Nucleation of superconductivity at a surface in a reversing magnetic field

The linearized Ginzburg–Landau operator H = −∂²/∂x² + (−i∂/∂y − A(x))² + V(x) acts in the continuum half-plane, with ∂ψ/∂x = 0 at x = 0. The field B = A′ is −1 for 0 < x < 0.5, 0 for 0.5 < x < 1.5 and 1 for x > 1.5, and A(0) = 0. V is 0.5 for 0 < x < 0.5, and otherwise 0. Enclose E, the bottom of the spectrum.

Bounds are rounded outwards (lower ones down, upper ones up), and the least values of G and the parabolas' minima are rounded down. Gaps come from the printed numbers.

Here A = −x, −0.5 and x − 2 in turn. For ψ = e^(iky)f(x), the potential for f is (A − k)² + V, with lowest level E(k).

From above, take f = 49 − 4x² on 0 < x < 3.5, and 0 elsewhere.
x | ∫f² | ∫f′² | ∫Af² | ∫A²f²
0 to 0.5 | 17764/15 | 8/3 | −7057/24 | 10249/105
0.5 to 1.5 | 30008/15 | 208/3 | −15004/15 | 7502/15
1.5 to 3.5 | 19456/15 | 2528/3 | 1088/15 | 23104/105
The best k is ⟨A⟩ ≈ −0.2726, with energy 0.2041 + 0.1825 − 0.0743 + 0.1321 (the last from V), so E ≤ 0.445.

At k = −0.3, for any continuous F, expanding ∫(f′ + Ff)² ≥ 0 bounds E(k) by the least of G = F′ − F² + (A + 0.3)² + V.
x | F | G | least
0 to 0.25 | −0.16x | 0.43 − 0.6x + 0.9744x² | 0.340
0.25 to 0.5 | −0.01 − 0.12x | 0.4699 − 0.6024x + 0.9856x² | 0.377
0.5 to 0.75 | −0.23 + 0.32x | 0.3071 + 0.1472x − 0.1024x² | 0.355
0.75 to 1 | −0.23 + 0.32x | 0.3071 + 0.1472x − 0.1024x² | 0.351
1 to 1.25 | −0.27 + 0.36x | 0.3271 + 0.1944x − 0.1296x² | 0.367
1.25 to 1.5 | −0.32 + 0.4x | 0.3376 + 0.256x − 0.16x² | 0.361
1.5 to 1.75 | −0.5 + 0.52x | 3.16 − 2.88x + 0.7296x² | 0.354
1.75 to 2 | −0.57 + 0.56x | 3.1251 − 2.7616x + 0.6864x² | 0.347
2 to 2.25 | −0.57 + 0.56x | 3.1251 − 2.7616x + 0.6864x² | 0.347
2.25 to 2.5 | −0.48 + 0.52x | 3.1796 − 2.9008x + 0.7296x² | 0.346
above 2.5 | −1.43 + 0.9x | 1.7451 − 0.826x + 0.19x² | 0.867
The boundary term has the right sign, as F(0) = 0 ≥ 0, so E(−0.3) ≥ 0.340, against an uncertified estimate of 0.404.

Outside −3 ≤ k ≤ 2.5, |A − k| ≥ 2.5 for 0 ≤ x ≤ 1.5. Any zero of A − k then has 2.5 magnetic lengths of uniform field on each side. Cut out with Neumann ends, that oscillator starts above 0.98|B|, and the potential is higher everywhere else, so E(k) ≥ 0.98. In between, E(k) − k² is a minimum of functions linear in k, so it's concave and lies above its chords. Fine step potentials bound E(k) at each node:
k | E(k) ≥ | parabola below E back to the last node (rounded) | its minimum
−3 | 7.330 | – | –
−0.6 | 0.488 | k² + 0.7492k + 0.5775 | 0.488 at −0.6
−0.3 | 0.404 | k² + 0.6200k + 0.5000 | 0.403 at −0.31
0 | 0.469 | k² + 0.5167k + 0.4690 | 0.402 at −0.26
0.3 | 0.645 | k² + 0.2867k + 0.4690 | 0.469 at 0
1.1 | 0.978 | k² − 0.9838k + 0.8501 | 0.608 at 0.49
2.5 | 0.999 | k² − 3.5850k + 3.7115 | 0.498 at 1.79
The weakest stretch, −0.3 to 0, gives E ≥ 0.402.

Finite elements at k = −0.288 give E ≤ 0.404040. Adding nodes where the bound is weakest, with each E(k) bounded to five places:
nodes | weakest k | lower | gap/max abs(B) | seconds
2 | 0.33 | −3.8 | 4.2 | 0.5
4 | −0.36 | 0.342 | 0.062 | 0.8
7 | −0.26 | 0.4023 | 0.0017 | 1
9 | −0.28 | 0.403986 | 5.4e-5 | 2
With 9 nodes, the parabolas stay above the unrounded upper bound outside [−0.6, −0.24], so any minimizing k lies there.

At k = −0.288, ⟨x⟩ ≈ 1.10, ⟨(A − k)²⟩ ≈ 0.106 and E″ ≈ 1.7, and the regions hold 0.24508, 0.47087 and 0.28405 of the state (uncertified). The band dips at least 0.595 below the bulk Landau level 1.